Raising a 2-RDM bound without knowing the answer: 8 electrons in 6 orbitals of [H₂N···H···OOH]⁻ with H1 1.13 Å from N and 1.36 Å from O5

The reacting complex [H₂N···H···OOH]⁻, with H1 1.13 Å from N and 1.36 Å from O5, in a straight line. Bond lengths in Å: O5–O6 1.42. We keep 8 electrons in 6 delocalized RHF/def2-SVP orbitals, named by their main parts, and freeze the other 20. Filled in the mean field: 1 = σ(O5–O6), 2 = σ(H1–N) − p(O5), 3 = p′(O5), 4 = σ(H1–N) + p(O5). Empty: 5 = σ*(O5–O6), 6 = σ*(H1–N).

H = Σ h_pq E_pq + ½ Σ (pq|rs)(E_pq E_rs − δ_qr E_ps), where E_pq = a_p†a_q + b_p†b_q, and a and b annihilate up and down electrons. Our bounds are for this finite model, defined by these rounded integrals, with h_pq = h_qp, (pq|rs) = (qp|rs) = (rs|pq) and all others zero. Repulsion integrals under 10 were replaced by their mean field. All energies are in millihartree.
h11 = −3889, h22 = −3012, h33 = −3858, h44 = −3682, h55 = −3342, h66 = −2332, h12 = 35, h14 = 24, h15 = −621, h16 = −80, h24 = 451, h25 = 26, h26 = −138, h45 = 48, h46 = −391, h56 = −104
(11|11) = 764, (11|22) = 273, (11|33) = 532, (11|44) = 488, (11|55) = 697, (11|66) = 315, (22|22) = 657, (22|33) = 320, (22|44) = 392, (22|55) = 290, (22|66) = 614, (33|33) = 768, (33|44) = 628, (33|55) = 605, (33|66) = 388, (44|44) = 647, (44|55) = 552, (44|66) = 438, (55|55) = 717, (55|66) = 345, (66|66) = 650
(13|13) = 23, (14|14) = 21, (15|15) = 212, (24|24) = 104, (26|26) = 134, (34|34) = 33, (35|35) = 31, (45|45) = 28, (46|46) = 68, (56|56) = 14
(11|12) = −24, (11|14) = −11, (11|15) = −46, (11|24) = −95, (11|26) = 15, (11|46) = 81, (11|56) = 33, (22|12) = 21, (22|15) = 43, (22|24) = 108, (22|46) = −69, (22|56) = −30, (33|12) = −16, (33|15) = 167, (33|16) = 22, (33|24) = −136, (33|25) = −13, (33|26) = 18, (33|45) = −14, (33|46) = 115, (33|56) = 31, (44|15) = 147, (44|16) = 18, (44|24) = −108, (44|45) = −10, (44|46) = 94, (44|56) = 21, (55|12) = −22, (55|14) = −11, (55|15) = 34, (55|24) = −114, (55|26) = 13, (55|46) = 100, (55|56) = 38, (66|12) = 14, (66|15) = 65, (66|24) = 51, (66|26) = 54, (66|46) = −39, (66|56) = −25
(12|24) = 13, (12|46) = −10, (13|35) = 25, (14|45) = 22, (15|16) = 18, (15|24) = −42, (15|45) = −10, (15|46) = 40, (16|24) = −12, (16|46) = 10, (23|34) = −12, (24|25) = 10, (24|26) = −42, (24|46) = −73, (24|56) = −20, (25|26) = −12, (26|46) = 23, (46|56) = 17

We want a good lower bound on the energy E of the lowest singlet, and will compare with a trial state only at the end. The variational 2-RDM (two-electron reduced density matrix) lower bound, or bootstrap, is a semidefinite program. Its unknowns are the one- and two-body moments (expectation values), and it minimizes ⟨H⟩ under conditions that the true state meets. The moments that it finds, the minimizer, need not be those of any state. They can be taken real, and averaged over spin rotations and the changes of orbitals' signs that leave H unchanged. We start with the sum rules ⟨N⟩ = 8, ⟨E_pq N⟩ = 8⟨E_pq⟩ and ⟨S²⟩ = 0, and with ⟨O†O⟩ ≥ 0 for every O that removes two electrons (the P condition), adds two (Q) or moves one (G). At each step we try further conditions, going on to larger ones, up to a limit, if none gains much. We shortlist them by their results, and from that list keep the cheapest that gains at least nine tenths as much as the best.

For orbital 1, say, α1 = a1†a1, β1 = b1†b1, α1′ = 1 − α1, n1 = E11, m1 = 2 − n1, S1 is its spin, and s1 projects on single occupation. Numbers are computed in floating point unless they are called proved. Proved bounds are rounded outwards. Unproved energies and gains can be off by 1 in their last digit, as we round them so that they add up. Working uses the printed numbers, an expectation value given without working uses the unrounded moments, and a 0 may be a small number rounded.

Step 1. P, Q and G give −15921.158. We show a few of the moments, rounded, in units of 10⁻⁴.
moment | meaning | minimizer
n5 | electrons in σ*(O5–O6) | 406
m1 | holes in σ(O5–O6) | 338
n6 | electrons in σ*(H1–N) | 132
m1n5 | holes in σ(O5–O6) times electrons in σ*(O5–O6) | 655
m2n6 | holes in orbital 2 times electrons in σ*(H1–N) | 186
n5n6 | electrons in σ*(O5–O6) times electrons in σ*(H1–N) | 145
S1·S5 | spin correlation of σ(O5–O6) and σ*(O5–O6) | −13
S1·S4 | spin correlation of σ(O5–O6) and orbital 4 | −6
S5·S6 | spin correlation of σ*(O5–O6) and σ*(H1–N) | −5
E51² | a pair from σ(O5–O6) to σ*(O5–O6) | −2477
E62² | a pair from orbital 2 to σ*(H1–N) | −1302
E54² | a pair from orbital 4 to σ*(O5–O6) | −848

Erdahl's T1 condition is ⟨O†O + OO†⟩ ≥ 0 for any sum O of products of three annihilators. The three-body terms cancel. T2 is like T1, but for products of a creator followed by two annihilators. The negative eigenvalues of the whole T1 matrix, over spin orbitals, add up to −184 in those units, with most weight on products of the orbitals 466 (19%), 255 (10%), 446 (9%) and 126 (8%). Those of T2 add up to −1809, led by 2†46 (6%), 1†46 (6%), 4†12 (6%) and 4†25 (4%).

To find the numbered tests, we scan thousands of simple inequalities at the minimizer, and pick a few that it breaks, favouring short ones with a large estimated gain.

(1) This tests the amplitude for moving a pair from orbital 2 to orbital 4 with the T1 operators u = a2b2a6, v = a4b4a6 and w = a1b1a6, writing (u,v) for ⟨u†v + vu†⟩.
(u,u) = ⟨α2β2α6 + α2′β2′α6′⟩ = ⟨α6 + α2′β2′ − α2′α6 − β2′α6⟩ = 66 + 45 − 47 − 46 = 18
(v,v) = ⟨α4β4α6 + α4′β4′α6′⟩ = ⟨α6 + α4′β4′ − α4′α6 − β4′α6⟩ = 66 + 34 − 36 − 34 = 30
(w,w) = ⟨α1β1α6 + α1′β1′α6′⟩ = ⟨α6 + α1′β1′ − α1′α6 − β1′α6⟩ = 66 + 159 − 9 − 11 = 205
(u,v) = ⟨a4†b4†b2a2⟩ = 21
(u,w) = ⟨a2†b2†b1a1⟩ = −15
(v,w) = ⟨a4†b4†b1a1⟩ = 52
For O = 4u − 4v + w, (O,O) = 16(18) + 16(30) + 205 − 32(21) + 8(−15) − 8(52) = −235, which is impossible.

T2′ extends T2 by letting each of its two squares add its own single annihilators, on any of the same orbitals, to O. Braces limit O to some orbitals. Three sets in braces give the orbitals for each of O's three factors. The Brillouin conditions are ⟨[H, E_pq]⟩ = 0, which holds in any eigenstate.
A condition's cost is its number of Lagrange multipliers: one for an equation or inequality, and r(r + 1)/2 for each spin block with r rows, which makes 2034 for P, Q and G. Its least eigenvalue is that of its matrix at the current minimizer, in the moments' units, with a row for each distinct product of operators. Its gain is the rise in the bound when we add it and solve again.
To search for good orbitals for a type of condition, we estimate the gains of many choices, solve with up to three of the most promising, and list the best. Other candidates may just take the orbitals of a numbered test. In all we solve with 10 conditions, and list 6.
condition | cost | least eigenvalue | gain
(1) alone | 1 | – | 0.088
Brillouin conditions | 15 | – | 0.000
T1 on {6}{1,2,4}{1,2,4} | 51 | −8.3 | 0.145
T1 on {2,6}{2,6}{1,2,4} | 58 | −13 | 0.387
T2′ on {1,6} | 81 | −3.4 | 0.003
T2 on {2,4}†{2,4,6}{2,4,6} | 192 | −7.6 | 0.217
Nothing comes from the Brillouin conditions, since P, Q and G are the same in any orbitals, so that no rotation of the minimizer can lower its energy. We keep T1 on {2,6}{2,6}{1,2,4}, and the bound rises to −15920.771.

Step 2. From here on we mostly pick moments that have changed a lot, or that a test below depends on.
moment | meaning | last minimizer | minimizer
m2m4 | holes in orbital 2 times holes in orbital 4 | 71 | 43
m2n5 | holes in orbital 2 times electrons in σ*(O5–O6) | 110 | 81
S4·S6 | spin correlation of orbital 4 and σ*(H1–N) | −4 | −7
E62E64 | electrons from orbital 2 to σ*(H1–N) and from orbital 4 to σ*(H1–N) | −257 | −289
E64E15 | electrons from orbital 4 to σ*(H1–N) and from σ*(O5–O6) to σ(O5–O6) | 138 | 131

The negative eigenvalues of T1 add up to −123, led by 366 (15%), 466 (14%), 455 (11%) and 126 (8%). Those of T2 add up to −1441, led by 4†12 (5%), 2†36 (5%), 1†46 (4%) and 3†12 (4%).

(2) W = 3 S4·S6 − 5 S1·S6 vanishes unless σ*(H1–N) has an unpaired electron. If only orbital 4 has one too, W ≥ −9/4, and if only 1 has, W ≥ −5/4. If both have, W is −½ in the quartet and −3 or 4 in the doublets. So W ≥ −3 s6.
⟨3 s6 + 3 S4·S6 − 5 S1·S6⟩ = 3(11) + 3(−7) − 5(4) = −8, which is impossible.

We can ask that a few orbitals have a positive reduced density matrix, with only the electron numbers and spins that the other orbitals can complete. Its higher moments are new unknowns, shared with any other condition on those orbitals. A density matrix has a row for each allowed state. Higher moments are chosen to make the least eigenvalue as large as possible, even where kept conditions share them.
We solve with 13 conditions, and list 7.
condition | cost | least eigenvalue | gain
(2) alone | 1 | – | 0.003
T2′ on {1,6} | 81 | −1.9 | 0.001
density matrix of {1,4,6} | 91 | −1.1 | 0.176
T2 on {2,4}†{2,4,6}{2,4,6} | 192 | −4.1 | 0.081
T1 on {4}{1,2,5,6}{1,2,4,5,6} | 231 | −11 | 0.181
density matrices of {1,2,3}, {1,2,4} and {2,4,6} | 273 | −1.2 | 0.444
T2 on {4,6}†{1,5}{2,4,6} | 378 | −8.9 | 0.252
We keep the density matrices of {1,2,3}, {1,2,4} and {2,4,6}, and the bound rises to −15920.327.

Step 3.
moment | meaning | last minimizer | minimizer
m2m4 | holes in orbital 2 times holes in orbital 4 | 43 | 12
m2n5 | holes in orbital 2 times electrons in σ*(O5–O6) | 81 | 44
m3n6 | holes in p′(O5) times electrons in σ*(H1–N) | 43 | 13
E51² | a pair from σ(O5–O6) to σ*(O5–O6) | −2475 | −2482
E61E64 | electrons from σ(O5–O6) to σ*(H1–N) and from orbital 4 to σ*(H1–N) | −129 | −163

The negative eigenvalues of T1 add up to −55, led by 455 (18%), 155 (16%), 466 (15%) and 266 (7%). Those of T2 add up to −657, led by 1†45 (5%), 4†15 (4%), 5†15 (4%) and 4†45 (4%).

Doublet or quartet limits O to that spin.
We solve with 16 conditions, and list 8.
condition | cost | least eigenvalue | gain
T1 on {2,4,6}{4,5,6}{4,5,6} | 163 | −2.1 | 0.067
density matrices of {1,2,5}, {1,4,5} and {1,5,6} | 273 | −0.82 | 0.183
T2 on {4,6}†{1,5}{2,4,6} | 378 | −3.1 | 0.060
T2′ on {1,4,5} | 606 | −3.1 | 0.025
T2 on {1,4,5}†{1,4}{4,5,6} | 681 | −6.7 | 0.158
T1 on {1,2,4,5,6} | 875 | −6.7 | 0.242
quartet T2 on {1,2,4,5,6} | 1275 | −9.7 | 0.538
T2 on {1,4,5}†{1,2,4}{1,5,6} | 1626 | −8.0 | 0.283
We keep quartet T2 on {1,2,4,5,6}, and the bound rises to −15919.789.

Step 4.
moment | meaning | last minimizer | minimizer
m1n6 | holes in σ(O5–O6) times electrons in σ*(H1–N) | 61 | 29
m2n5 | holes in orbital 2 times electrons in σ*(O5–O6) | 44 | 18
n5n6 | electrons in σ*(O5–O6) times electrons in σ*(H1–N) | 85 | 40
E14E65 | electrons from orbital 4 to σ(O5–O6) and from σ*(O5–O6) to σ*(H1–N) | −87 | −63
E62E64 | electrons from orbital 2 to σ*(H1–N) and from orbital 4 to σ*(H1–N) | −282 | −289

The negative eigenvalues of T1 add up to −13, led by 466 (27%), 155 (23%), 355 (16%) and 266 (15%). Those of T2 add up to −59, led by 5†15 (6%), 3†14 (6%), 4†35 (5%) and 4†36 (4%).

We solve with 15 conditions, and list 9.
condition | cost | least eigenvalue | gain
density matrix of {2,4,5,6} | 507 | −0.19 | 0.095
T2′ on {1,2,3} | 606 | 0 | 0.000
T1 on {1,2,4,5,6} | 875 | −1.8 | 0.075
density matrices of {1,4,5,6} and {2,4,5,6} | 1014 | −0.19 | 0.151
all of T1 | 2695 | −2.5 | 0.083
T2′ on {2,4,5,6} | 2928 | −0.33 | 0.034
T2 on {1,2,4,5,6}†{1,2,6}{1,2,4,5,6} | 6600 | −2.6 | 0.083
T2 on {1,2,4,5,6} | 9150 | −3.3 | 0.147
T2′ on {1,2,4,5,6} | 10455 | −4.2 | 0.209
We keep T2′ on {1,2,4,5,6}, and the bound rises to −15919.580.

Step 5.
moment | meaning | last minimizer | minimizer
m1m2 | holes in σ(O5–O6) times holes in orbital 2 | 9 | 3
m2n5 | holes in orbital 2 times electrons in σ*(O5–O6) | 18 | 6
n5n6 | electrons in σ*(O5–O6) times electrons in σ*(H1–N) | 40 | 23
E64² | a pair from orbital 4 to σ*(H1–N) | −661 | −667
E64E15 | electrons from orbital 4 to σ*(H1–N) and from σ*(O5–O6) to σ(O5–O6) | 122 | 117

The whole T1 matrix has hardly any negative part. The negative eigenvalues of T2 add up to −4, led by 3†33 (10%), 3†46 (9%), 3†26 (9%) and 3†15 (8%).

We solve with 8 conditions, and list 5.
condition | cost | least eigenvalue | gain
density matrix of {1,3,5,6} | 507 | −0.03 | 0.004
density matrices of {1,4,5,6} and {2,4,5,6} | 1014 | 0 | 0.007
all of T1 | 2695 | −0.17 | 0.002
T2′ on {1,3,5,6} | 2928 | −0.07 | 0.001
all of T2′ | 30201 | −0.72 | 0.006
We keep the density matrices of {1,4,5,6} and {2,4,5,6}, and the bound rises to −15919.573.

We stop here, as the conditions' gains have become small next to their total so far.

How much is still missing? The bound has risen by 1.585, while the sum of T2's negative eigenvalues, in units of 10⁻⁴, has gone from −1809 to −2. But that sum can't see what T2 itself misses, so a small one doesn't mean a small gap. To know, we need an upper bound.
A configuration lists the number of electrons in each orbital. The upper bound comes from a trial state, here the lowest singlet eigenvector, at −15919.569. Its main configurations, with their weights rounded down, are 222200 97.5%, 022220 1.5%, 202202 0.39%, 122111 0.14%, 222002 0.10%, 220220 0.09%. So the gap was 1.589 and is now 0.004, with over 99% of it closed.

These five additions cost 13075. Leaving out each addition in turn would lose 0.000, 0.000, 0.000, 0.065 and 0.007. So quartet T2 on {1,2,4,5,6}, for one, could now be dropped. For comparison, P, Q and G would leave 0.511 with all of T1 at a cost of 2695, or 0.005 with all of T2′ at a cost of 30201.

For the conditions that we kept, the Lagrange multipliers write H as a constant plus terms with nonnegative expectation values (a sum-of-squares certificate, too long to print). Rounding them and the trial state, checking in exact arithmetic and rounding the result outwards proves −15919.574 ≤ E ≤ −15919.568.
Evaluating the certificate in the trial state shows where the remaining gap is, rounded so as to add up: 0.001 in Q and 0.003 in T2′ on {1,2,4,5,6}. The other conditions have under 0.001 each.